Certified correlations of the spin-½ Heisenberg triangular tube

Each cell n ∈ ℤ has spins aₙ, bₙ and cₙ of length ½ (ħ = 1), and

H = Σₙ [aₙ·aₙ₊₁ + bₙ·bₙ₊₁ + cₙ·cₙ₊₁ + 0.5 (aₙ·bₙ + bₙ·cₙ + aₙ·cₙ)].

Bound the mean of O = bₙ·aₙ₊₂, averaged over n, in every ground state, and then other correlations.

Bounds, including those on probabilities, are rounded outwards (lower ones down, upper ones up). Widths and probabilities come from the printed bounds.

The spectrum of O runs from −0.75 to 0.25. A matrix-product state of bond dimension χ = 48 has energy at most U = −1.4587 per cell. A ground state of H is a trial state for H + tΣₙO, so if that operator's energy is at least L(t), then t⟨O⟩ ≥ L(t) − U.

For t = 2, that operator is the sum of the translates of

K = 0.1 a₁·a₂ + 0.9 a₂·a₃ + b₁·b₂ + c₁·c₂ + 0.6 a₁·b₁ − 0.1 a₂·b₂ + 0.4 b₁·c₁ + 0.1 b₂·c₂ + 0.2 a₁·c₁ + 0.3 a₂·c₂ + 2 b₁·a₃.

The sectors of K begin at −2.7864 for total spin ½, −2.415 for 3/2, −1.270 for 5/2 and 1.625 for 7/2. So ⟨O⟩ ≥ (−2.787 + 1.4587)/2 ≥ −0.665.

Averaged over translations, any state's density matrix on the consecutive sites a₁, b₁, c₁, a₂, b₂, c₂, a₃, b₃, c₃, a₄, b₄ (written a₁…b₄) has equal marginals on its first and last eight spins. Minimizing the energy over all such matrices, at round values of t picked with hindsight from the optimization below, gives:

t | L(t) | ⟨O⟩
−2 | −1.890 | ≤ 0.216
−1 | −1.674 | ≤ 0.216
−0.5 | −1.605 | ≤ 0.293
0.5 | −1.695 | ≥ −0.473
1 | −1.854 | ≥ −0.396
2 | −2.335 | ≥ −0.439

With t optimized for each side, and shown rounded, the interval closes as follows. Each row rests on separate certificates, which are not printed. At infinite t, H drops out, which leaves a bound on O alone, such as an end of its spectrum. Widths are fractions of the operator's spectral range.

best cluster tried of each length, by L(0) | L(0) | best t (lower, upper) | ⟨O⟩ | width | time
a₁…a₃ | −2.068 | 3.2, −∞ | −0.608 to 0.25 | 86% | 0.1 s
a₁…b₃ | −1.839 | 3.0, −∞ | −0.601 to 0.25 | 85% | 0.2 s
b₁…a₄ | −1.614 | 1.06, −2.273 | −0.405 to 0.232 | 64% | 0.3 s
b₁…b₄ | −1.608 | 1.073, −1.544 | −0.396 to 0.218 | 61% | 0.8 s
a₁…b₄ | −1.608 | 1.07, −1.35 | −0.395 to 0.214 | 61% | 2 s

Without any U, a₁…b₄ allows −0.75 to 0.25; with U = −0.937 (χ = 1), −0.674 to 0.25; with U = −1.105 (χ = 2), −0.612 to 0.25; with U = −1.322 (χ = 4), −0.499 to 0.25; with U = −1.426 (χ = 8), −0.424 to 0.231.

The same method bounds other means. The last two columns, from the density matrix that gives L(0) and from the trial state, are uncertified.

operator | spectral range | proved on a₁…b₄ | width | at L(0) | trial state
aₙ·aₙ₊₁ | 1 | −0.501 to −0.310 | 19% | −0.473 | −0.417
bₙ·bₙ₊₁ | 1 | −0.501 to −0.310 | 19% | −0.473 | −0.417
aₙ·bₙ | 1 | −0.495 to 0.199 | 69% | −0.126 | −0.138
aₙ·cₙ | 1 | −0.495 to 0.199 | 69% | −0.126 | −0.140
cₙ·aₙ₊₁ | 1 | −0.257 to 0.25 | 51% | 0.095 | 0.097
bₙ·aₙ₊₁ | 1 | −0.257 to 0.25 | 51% | 0.095 | 0.095
cₙ·aₙ₊₂ | 1 | −0.395 to 0.214 | 61% | −0.090 | −0.077
bₙ·aₙ₊₂ | 1 | −0.395 to 0.214 | 61% | −0.090 | −0.075
aₙ·aₙ₊₂ | 1 | −0.037 to 0.25 | 29% | 0.245 | 0.178

These averages over n have consequences. The spins aₙ and aₙ₊₁ are entangled for at least some n, as −0.31 < −0.25, the limit for separable states, and form a singlet with mean probability 56.0 to 75.1%. The spins bₙ and bₙ₊₁ are entangled for at least some n, as −0.31 < −0.25, and form a singlet with mean probability 56.0 to 75.1%. The signs of ⟨aₙ·bₙ⟩, ⟨aₙ·cₙ⟩, ⟨cₙ·aₙ₊₁⟩, ⟨bₙ·aₙ₊₁⟩, ⟨cₙ·aₙ₊₂⟩, ⟨bₙ·aₙ₊₂⟩ and ⟨aₙ·aₙ₊₂⟩ stay open.